Partition function of an Ising spin glass on the complete bipartite graph K(3,4)

Spins σ = ±1 on sites a to g have H = −ΣJσσ′ over 12 bonds.
J = 1: af, bd
J = −1: be, bf, cf
J = 2: ag, bg, ce
J = −2: ad, ae, cd, cg
Bound ln Z at kT = 3.

Bounds are rounded outwards (lower ones down, upper ones up), and the gaps between them come from the printed numbers.

As a trial state, keep only the tree ae, af, bg, cd, ce, cg. Correlations multiply along it, with t₁ = tanh(1/3) = 0.32151 and t₂ = tanh(2/3) = 0.58278, so the other bonds' J⟨σσ⟩ are: ad via ec, −2t₂³; ag via ec, 2t₂³; bd via gc, t₂³; be via gc, t₂³; bf via gcea, −t₁t₂⁴; cf via ea, t₁t₂². Gibbs–Bogoliubov adds (t₁t₂² + 2t₂³ − t₁t₂⁴)/T to 7 ln 2 + 5 ln cosh(2/3) + ln cosh(1/3), so ln Z ≥ 6.099. Retuning the tree's correlations gives 6.226, with cg moving most, to −0.87.

If a random tree contains each bond with probability ρ, then H is the mean of tree models with couplings J/ρ, and convexity bounds ln Z from above. With the two trees
ae, af, bg, cd, ce, cg
ad, ag, bd, be, bf, cf
equally likely, ln Z ≤ 7 ln 2 + (7/2) ln cosh(4/3) + (5/2) ln cosh(2/3) ≤ 7.847. Weighting all spanning trees by Π|J| makes ρ = |J| times the effective resistance: 17/45 on bd, be; 247/567 on af, cf; 37/81 on bf; 305/567 on ag, cg; 178/315 on ad, ae, cd, ce; 47/81 on bg. That gives 7.759.

Any n sites can hold Σρ ≤ n − 1, and within that limit the best ρ evens out |J|/ρ. Taking the densest part each time, and then contracting it, gives the bonds among a, b, c, d, e, g, with Σ|J| = 16 for five tree bonds; then af, bf, cf, with Σ|J| = 3 for one tree bond. So ln Z ≤ 7 ln 2 + 5 ln cosh(16/15) + ln cosh(1) ≤ 7.714, whatever the signs.

Splitting Z by the relative signs of some spins merges them into one, which feels the sum of their fields. Each line bounds one branch's ln Z with its own best ρ, after any constant ΣJσσ′/T among the merged spins.
a = c: field −4d; 6 ln 2 + ln cosh(4/3) + ln cosh(2/3) + 3 ln cosh(1/3) ≤ 5.2374
a = −c: field −4e + 2f + 4g; 6 ln 2 + 2 ln cosh(4/3) + 2 ln cosh(1) + ln cosh(1/3) ≤ 6.4958
a = c = b: field −3d − e − f + 2g; 5 ln 2 + ln cosh(1) + ln cosh(2/3) + 2 ln cosh(1/3) ≤ 4.217
a = c = −b: field −5d + e + f − 2g; 5 ln 2 + ln cosh(5/3) + ln cosh(2/3) + 2 ln cosh(1/3) ≤ 4.791
a = −c = b: field d − 5e + f + 6g; 5 ln 2 + ln cosh(2) + ln cosh(5/3) + 2 ln cosh(1/3) ≤ 5.909
a = −c = −b: field −d − 3e + 3f + 2g; 5 ln 2 + 2 ln cosh(1) + ln cosh(2/3) + ln cosh(1/3) ≤ 4.596
The table sums Z over the branches, giving each its own retuned tree for the lower bound. The spins are picked greedily for the upper bound, in an untimed search. Gaps are relative to ln Z − 7 ln 2, which by enumeration is 1.633.
spins merged | ln Z ≥ | ln Z ≤ | gap | time
ac | 6.460 | 6.746 | 18% | 0.03 s
acb | 6.485 | 6.486 | 0.061% | <0.01 s

Of 18 rings of 4 bonds, 10 are frustrated. Enumeration gives the levels −13 (×2), −11 (×4), −9 (×6), −7 (×8), … and ln Z = 6.485. Bethe's choice ρ = 1 gives 6.577, which the bounds already show to be too high. At other temperatures, without branching, ln Z is bounded as follows.
T | tree ≥ | exact | reweighted ≤
12 | 4.92 | 4.97 | 5.06
6 | 5.15 | 5.30 | 5.66
3/2 | 9.89 | 9.97 | 13.45
3/4 | 18.16 | 18.17 | 26.03